An angle-dependent inverse-square term in three dimensions

(a) In polar coordinates in three dimensions, let K = −∇² − 4/r + V(θ)/r² with V = −(1/2) cos²θ (ħ²/2m = 1). Decide whether K is bounded below on states with L_z = 1, and if so enclose its lowest energy E₀ there.
(b) As in (a), with V = −2 cos²θ.
(c) As in (a), with V = −4 cos²θ.

Bounds are rounded outwards (lower ones down, upper ones up). Gaps and percentages come from the rounded numbers as printed.

(a) Let Λ be the lowest level with L_z = 1 of the angular operator H = L² + V. The radial problem has Λ/r², so by Hardy's inequality K is bounded below in this sector if Λ > −1/4, and not if Λ < −1/4. Writing ψ = f(θ) sin θ e^(iϕ) turns H into −Δ + V on f, where Δf = f″ + 3f′ cot θ, with weight sin³θ, and V gains the constant 2. With c = cos θ ∈ [−1, 1] and the constant 2 included, V = 2 − c²/2.

For real W(θ), integrating ‖f′ + Wf‖² by parts gives H = A†A + U, with A = d/dθ + W and U = V + div W − W², where div W = W′ + 3W cot θ. As A†A ≥ 0, Λ ≥ inf U, and a number lies under U if the difference can be written with no negative term. With W = ac sin θ, U = a²c⁴ + (−a² + 5a − 1/2)c² + 2 − a, and inf U is largest near a = 0.101. For W = (c/10) sin θ,
  div W = c²/2 − 1/10 and W² = c²/100 − c⁴/100
  U = c⁴/100 − c²/100 + 19/10
  U − 759/400 = c⁴/100 − c²/100 + 1/400 = (1/100)(c² − 1/2)² ≥ 0
so Λ ≥ 759/400 = 1.8975.

Take f = 1 + c²/12, so that f′ = −(c/6) sin θ. Averaging over the normalized measure, ⟨cⁿ⁺²⟩/⟨cⁿ⟩ = (n + 1)/(n + 5) and odd moments vanish, so ⟨c²⟩ = 1/5, ⟨c⁴⟩ = 3/35 and ⟨c⁶⟩ = 1/21. Then
  norm = ⟨c⁴/144 + c²/6 + 1⟩ = 1/1680 + 1/30 + 1 = 579/560
  kinetic = ⟨−c⁴/36 + c²/36⟩ = −1/420 + 1/180 = 1/315
  potential = ⟨−c⁶/288 − 5c⁴/72 − c²/6 + 2⟩ = −1/6048 − 1/168 − 1/30 + 2 = 59287/30240
and Λ ≤ (1/315 + 59287/30240)/(579/560) = 59383/31266 < 1.89929.

So K is bounded below in this sector. Its Friedrichs extension has E₀ = −16/(1 + 2√(Λ + 1/4))², which increases with Λ: E₀ ≥ −16/(1 + 2√(859/400))² > −1.03549 and E₀ ≤ −16/(1 + 2√(134399/62532))² < −1.03484.

So −1.03549 ≤ E₀ ≤ −1.03484, a gap of 0.063% of the binding energy. Numerically (uncertified) E₀ ≈ −1.035000. On the same scale the lower bound misses it by 0.047%, and the upper by 0.015%.

(b) With c = cos θ ∈ [−1, 1] and the constant 2 included, V = 2 − 2c².

With W = (bc³ + ac) sin θ, U = b²c⁸ + (2ab − b²)c⁶ + (a² − 2ab + 7b)c⁴ + (−a² + 5a − 3b − 2)c² + 2 − a, and inf U is largest near a = 0.419 and b = −0.0242. For W = (21c/50 − c³/40) sin θ,
  div W = −7c⁴/40 + 87c²/40 − 21/50 and W² = −c⁸/1600 + 173c⁶/8000 − 987c⁴/5000 + 441c²/2500
  U = c⁸/1600 − 173c⁶/8000 + 14c⁴/625 − 7c²/5000 + 79/50
  U − 3159/2000 = (49/50000)(c² − 5/7)² + c⁴(1 − c²)(21/1000 − c²/1600) + 21c⁴/50000 ≥ 0
so Λ ≥ 3159/2000 = 1.5795.

Take f = 1 + c²/4, so that f′ = −(c/2) sin θ. Averaging over the normalized measure, ⟨cⁿ⁺²⟩/⟨cⁿ⟩ = (n + 1)/(n + 5) and odd moments vanish, so ⟨c²⟩ = 1/5, ⟨c⁴⟩ = 3/35 and ⟨c⁶⟩ = 1/21. Then
  norm = ⟨c⁴/16 + c²/2 + 1⟩ = 3/560 + 1/10 + 1 = 619/560
  kinetic = ⟨−c⁴/4 + c²/4⟩ = −3/140 + 1/20 = 1/35
  potential = ⟨−c⁶/8 − 7c⁴/8 − c² + 2⟩ = −1/168 − 3/40 − 1/5 + 2 = 361/210
and Λ ≤ (1/35 + 361/210)/(619/560) = 2936/1857 < 1.58105.

So K is bounded below in this sector. Its Friedrichs extension has E₀ = −16/(1 + 2√(Λ + 1/4))², which increases with Λ: E₀ ≥ −16/(1 + 2√(3659/2000))² > −1.16548 and E₀ ≤ −16/(1 + 2√(13601/7428))² < −1.16475.

So −1.16548 ≤ E₀ ≤ −1.16475, a gap of 0.063% of the binding energy. Numerically (uncertified) E₀ ≈ −1.164910. On the same scale the lower bound misses it by 0.049%, and the upper by 0.014%.

(c) With c = cos θ ∈ [−1, 1] and the constant 2 included, V = 2 − 4c².

With W = ac sin θ, U = a²c⁴ + (−a² + 5a − 4)c² + 2 − a, and inf U is largest near a = 0.870. For W = (7c/8) sin θ,
  div W = 35c²/8 − 7/8 and W² = 49c²/64 − 49c⁴/64
  U = 49c⁴/64 − 25c²/64 + 9/8
  U − 43/40 = 49c⁴/64 − 25c²/64 + 1/20 = (49/64)(c² − 25/98)² + 11/62720 ≥ 0
so Λ ≥ 43/40 = 1.075.

Take f = 1 + c²/2, so that f′ = −c sin θ. Averaging over the normalized measure, ⟨cⁿ⁺²⟩/⟨cⁿ⟩ = (n + 1)/(n + 5) and odd moments vanish, so ⟨c²⟩ = 1/5, ⟨c⁴⟩ = 3/35 and ⟨c⁶⟩ = 1/21. Then
  norm = ⟨c⁴/4 + c² + 1⟩ = 3/140 + 1/5 + 1 = 171/140
  kinetic = ⟨−c⁴ + c²⟩ = −3/35 + 1/5 = 4/35
  potential = ⟨−c⁶ − 7c⁴/2 − 2c² + 2⟩ = −1/21 − 3/10 − 2/5 + 2 = 263/210
and Λ ≤ (4/35 + 263/210)/(171/140) = 574/513 < 1.11891.

So K is bounded below in this sector. Its Friedrichs extension has E₀ = −16/(1 + 2√(Λ + 1/4))², which increases with Λ: E₀ ≥ −16/(1 + 2√(53/40))² > −1.46731 and E₀ ≤ −16/(1 + 2√(2809/2052))² < −1.43425.

So −1.46731 ≤ E₀ ≤ −1.43425, a gap of 2.3% of the binding energy. Numerically (uncertified) E₀ ≈ −1.434512. On the same scale the lower bound misses it by 2.3%, and the upper by 0.018%.